Free energy of the spin-½ XYZ model on the square–octagon lattice at T = 10

The infinite square–octagon lattice has sites A, B, C and D in each cell (x,y). The bonds are A–B, A–C, A–D(0,−1), B–C(−1,0), B–D, C–D and their translates, where a bare letter means cell 0. Each site has Pauli matrices X, Y, Z, and H is the sum of −XᵢXⱼ + 2 YᵢYⱼ − 3 ZᵢZⱼ over bonds. Bound f = −T ln tr e^(−H/T) per site.

Bounds are rounded outwards (lower ones down, upper ones up). Gaps and their scale Δ come from the printed numbers, and Δ is rounded up.

Cover the lattice with copies of a tile of N sites. The product of their Gibbs states gives Nf ≤ −T ln tr e^(−H_tile/T) + ⟨cut bonds⟩ (Gibbs–Bogoliubov). For a lower bound, put bonds related by H's symmetries in one class, and divide each coupling in the tile by the share of its class that the tiles keep. H is then the mean of that tiling's symmetric images, and as f is concave in H, Nf is at least the scaled tile's free energy.

The tile 1 = A, 2 = B, 3 = C, 4 = D has these levels.
even number of ↓: the characteristic polynomial has the factor E³ − 224E + 768, and the levels are −16.452, −12, 0 (×3), 3.645, 12, 12.808
odd number of ↓: −8, −4, 0 (×4), 4, 8
With them unrounded, the trace is e^(1.65) + e^(6/5) + e^(4/5) + e^(2/5) + 7 + … ≈ 21.613, and the cut bonds average zero, so f ≤ −7.6832. It lacks a class of bond, and so gives no lower bound.

These are the bounds from the most compact tiles found, with times that leave out that search.
N | bonds kept | f ≥ | f ≤ | time
4 | 4 of 6 | – | −7.6832 | <0.01 s
8 | 9 of 12 | −9.0002 | −7.7672 | 0.03 s

Now order the sites by y, then x, then letter. Give each a shield, a few earlier sites, and let h be its bonds to earlier sites. By strong subadditivity, f is at least the mean over sites of ⟨h⟩ − T[S(site and shield) − S(shield)]. Each term alone is at least −T ln λmax(R), where R is e^(−h/T) traced over the site.
A has the earlier neighbour D(0,−1), and R = 2.156. Its shield then grows by C(−1,0), D(1,−1), D(−1,0).
B has the earlier neighbours A, C(−1,0), and R has eigenvalues 2.000, 2.243, 2.453, 2.579. Its shield then grows by D(1,−1), D(−1,0).
C has the earlier neighbour A, and R = 2.156. Its shield then grows by B, D(1,−1), D(2,−1).
D has the earlier neighbours C, B, and R has eigenvalues 2.000, 2.243, 2.453, 2.579. Its shield then grows by D(−1,0), D(−2,0).
So −(5/2) ln(2.156 × 2.579 × 2.156 × 2.579) gives f ≥ −8.58. The Markov entropy decomposition instead minimizes that mean over density matrices that agree wherever their images under H's symmetries overlap, with shields grown to k sites. Its gap to the best tiling's f ≤ −7.7672 is given relative to Δ = 1.13, the most that the best lower bound lets f lie below −T ln 2.
k | unknown averages | f ≥ | gap/Δ | time
1 | 12 | −8.3078 | 48% | 0.1 s
2 | 15 | −8.0887 | 28% | 0.07 s
3 | 114 | −8.0610 | 26% | 0.1 s
4 | 447 | −8.0556 | 26% | 0.5 s

These are some uncertified averages in the density matrices that attain those bounds, with a dash where none of them holds the sites.
average | k = 1 | k = 2 | k = 4
⟨XX⟩ on A, B | 0.154 | 0.150 | 0.148
⟨YY⟩ on A, B | −0.240 | −0.221 | −0.219
⟨ZZ⟩ on A, B | 0.401 | 0.337 | 0.320
⟨XX⟩ on A, D(0,−1) | 0.153 | 0.140 | 0.148
⟨YY⟩ on A, D(0,−1) | −0.237 | −0.206 | −0.215
⟨ZZ⟩ on A, D(0,−1) | 0.394 | 0.347 | 0.303
⟨ZZ⟩ on A, C(−1,0) | 0.681 | 0.259 | 0.090
⟨ZZ⟩ on D(0,−1), C(−1,0) | – | 0.656 | 0.030
⟨ZZ⟩ on C, B | 0.685 | 0.176 | 0.160

For comparison, the high-temperature series −T ln 2 − (21/2)T⁻¹ − 9T⁻² + (147/4)T⁻³ is no bound. It is set beside the bounds on f here.
T | k = 3 ≥ | tiles ≤ | series
40 | −27.995 | −27.926 | −27.993
20 | −14.411 | −14.271 | −14.406
10 | −8.061 | −7.767 | −8.035
5 | −5.744 | −5.100 | −5.632
5/2 | −5.524 | −4.383 | −5.021